Three quarks of masses 2, 8 and 15 with a Coulomb strength of 0.6

In the 3D continuum (ħ = 1), with no exchange symmetry imposed, H = p₁²/4 + p₂²/16 + p₃²/30 + Σ (rᵢⱼ − 0.6/rᵢⱼ). Bound the lowest energy E at zero total momentum.

Final and intermediate bounds are rounded outwards (lower ones down, upper ones up), with their coefficients rounded in the safe direction. Gaps come from the printed numbers.

1. Sharing the kinetic energy. Each of these momenta is conjugate to its pair's separation, and is squared using p₁ + p₂ + p₃ = 0:
k₁₂ = 0.8p₁ − p₂/5, k₁₂² = 0.8p₁² + p₂²/5 − 0.16p₃²
k₁₃ = 5p₁/6 − p₃/6, k₁₃² = 5p₁²/6 − 5p₂²/36 + p₃²/6
k₂₃ = 0.6p₂ − 0.4p₃, k₂₃² = −0.24p₁² + 0.6p₂² + 0.4p₃²
The kinetic energy is at least 0.17k₁₂² + 0.161k₁₃² + 0.0842k₂₃², term by term:
p₁²: 0.8·0.17 + (5/6)·0.161 − 0.24·0.0842 ≤ 1/4
p₂²: 0.2·0.17 − (5/36)·0.161 + 0.6·0.0842 ≤ 1/16
p₃²: −0.16·0.17 + (1/6)·0.161 + 0.4·0.0842 ≤ 1/30

2. The pairs. H is at least the sum of three pair Hamiltonians, each its ak² plus its potential. If φu > 0 and Q = r(h − ε)(φu)/φ ≥ 0, then h ≥ ε, by Barta's inequality. The polynomial u is the series solution of Q = 0, cut off and rounded down.
As 0.17 ≥ 1/5.89, pair 12 is at least h/5.89, with h = −∇² − 3.534/r + 5.89r.
ε = 0.67, φ = exp(−3.8r): Q = −ru″ − (2 − 7.6r)u′ + (4.066 − 15.11r + 5.89r²)u.
Then u = 1 + 2.033r + 1.434r² gives Q ≥ 0.002978r + 2.7988r² − 9.6934r³ + 8.4462r⁴ ≥ 0, as 9.6934² ≤ 4·2.7988·8.4462.
As 0.161 ≥ 1/6.22, pair 13 is at least h/6.22, with h = −∇² − 3.732/r + 6.22r.
ε = 0.36, φ = exp(−3.9r): Q = −ru″ − (2 − 7.8r)u′ + (4.068 − 15.57r + 6.22r²)u.
Then u = 1 + 2.034r + 1.428r² gives Q ≥ 0.001512r + 2.6365r² − 9.5825r³ + 8.8821r⁴ ≥ 0, as 9.5825² ≤ 4·2.6365·8.8821.
As 0.0842 ≥ 1/11.9, pair 23 is at least h/11.9, with h = −∇² − 7.14/r + 11.9r.
ε = −8.33, φ = exp(−5.8r): Q = −ru″ − (2 − 11.6r)u′ + (4.46 − 25.31r + 11.9r²)u.
Then u = 1 + 2.23r + 1.75r² gives Q ≥ 0.0038r + 3.863r² − 17.76r³ + 20.82r⁴ ≥ 0, as 17.76² ≤ 4·3.863·20.82.
So E ≥ 0.67/5.89 + 0.36/6.22 − 8.33/11.9 ≥ −0.529.

3. A Gaussian. Take ψ = exp(−(2r₁₂² + 3r₁₃² + 10r₂₃²)/2), and read its coefficients as conductances, with Laplacian
L = [5, −2, −3; −2, 12, −10; −3, −10, 13].
With node 3 grounded, its inverse is [12, 2; 2, 5]/56.
The resistances Rᵢⱼ are 13 (12), 12 (13) and 5 (23), over 56. Each component of rᵢⱼ has the variance Rᵢⱼ/2, so ⟨r⟩ = 2√(R/π) and ⟨1/r⟩ = 2/√(πR), while ⟨pᵢ²⟩ = 3Lᵢᵢ/2. The kinetic energy is (3/4)(5/2 + 12/8 + 13/15) = 3.65, Σ⟨1/r⟩ = 2√(56/π)·(1/√13 + 1/√12 + 1/√5) ≥ 8.5558, and Σ⟨r⟩ = 2(√13 + √12 + √5)/√(56π) ≤ 1.4032.

4. The upper bound. Stretching that state by t gives ⟨H⟩ ≤ 3.65/t² + 1.4032t − 5.1334/t. At t = 1.08, E ≤ −0.108.

Result: −0.529 ≤ E ≤ −0.108. The gap is 13.5% of the trial state's kinetic energy, 3.65/1.08² ≈ 3.13. Exact pair levels, which guided each ε, would give −0.464, and a basis of Gaussians gives −0.373 (both uncertified).

Second case. With no exchange symmetry imposed, H = p₁²/4 + p₂²/16 + p₃²/30 + Σ (rᵢⱼ − 1/rᵢⱼ).

1. Sharing the kinetic energy.
k₁₂ = 0.81p₁ − 0.19p₂, k₁₂² = 0.81p₁² + 0.19p₂² − 0.1539p₃²
k₁₃ = 0.86p₁ − 0.14p₃, k₁₃² = 0.86p₁² − 0.1204p₂² + 0.14p₃²
k₂₃ = 0.58p₂ − 0.42p₃, k₂₃² = −0.2436p₁² + 0.58p₂² + 0.42p₃²
The kinetic energy is at least 0.165k₁₂² + 0.159k₁₃² + 0.0867k₂₃², term by term:
p₁²: 0.81·0.165 + 0.86·0.159 − 0.2436·0.0867 ≤ 1/4
p₂²: 0.19·0.165 − 0.1204·0.159 + 0.58·0.0867 ≤ 1/16
p₃²: −0.1539·0.165 + 0.14·0.159 + 0.42·0.0867 ≤ 1/30

2. The pairs.
As 0.165 ≥ 1/6.07, pair 12 is at least h/6.07, with h = −∇² − 6.07/r + 6.07r.
ε = −6.54, φ = exp(−4.7r): Q = −ru″ − (2 − 9.4r)u′ + (3.33 − 15.55r + 6.07r²)u.
Then u = 1 + 1.665r + 0.9409r² gives Q ≥ 0.00005r + 1.0013r² − 4.5245r³ + 5.7112r⁴ ≥ 0, as 4.5245² ≤ 4·1.0013·5.7112.
As 0.159 ≥ 1/6.29, pair 13 is at least h/6.29, with h = −∇² − 6.29/r + 6.29r.
ε = −7.21, φ = exp(−4.8r): Q = −ru″ − (2 − 9.6r)u′ + (3.31 − 15.83r + 6.29r²)u.
Then u = 1 + 1.655r + 0.9226r² gives Q ≥ 0.00045r + 0.85907r² − 4.1949r³ + 5.8031r⁴ ≥ 0, as 4.1949² ≤ 4·0.85907·5.8031.
As 0.0867 ≥ 1/11.6, pair 23 is at least h/11.6, with h = −∇² − 11.6/r + 11.6r.
ε = −30.91, φ = exp(−6.9r): Q = −ru″ − (2 − 13.8r)u′ + (2.2 − 16.7r + 11.6r²)u.
Then u = 1 + 1.1r gives Q ≥ 0.9r − 6.77r² + 12.76r³ ≥ 0, as 6.77² ≤ 4·0.9·12.76.
So E ≥ −6.54/6.07 − 7.21/6.29 − 30.91/11.6 ≥ −4.889.

3. A Gaussian. Take ψ = exp(−(2r₁₂² + 3r₁₃² + 12r₂₃²)/2), and read its coefficients as conductances, with Laplacian
L = [5, −2, −3; −2, 14, −12; −3, −12, 15].
With node 3 grounded, its inverse is [14, 2; 2, 5]/66.
The resistances Rᵢⱼ are 15 (12), 14 (13) and 5 (23), over 66. The kinetic energy is (3/4)(5/2 + 14/8 + 15/15) = 63/16, Σ⟨1/r⟩ = 2√(66/π)·(1/√15 + 1/√14 + 1/√5) ≥ 8.9164, and Σ⟨r⟩ = 2(√15 + √14 + √5)/√(66π) ≤ 1.3683.

4. The upper bound. Stretching that state by t gives ⟨H⟩ ≤ 63/(16t²) + 1.3683t − 8.9164/t. At t = 0.8, E ≤ −3.898.

Result: −4.889 ≤ E ≤ −3.898. The gap is 16.1% of the trial state's kinetic energy, (63/16)/0.8² ≈ 6.15. Exact pair levels would give −4.840, and a basis of Gaussians gives −4.610 (both uncertified).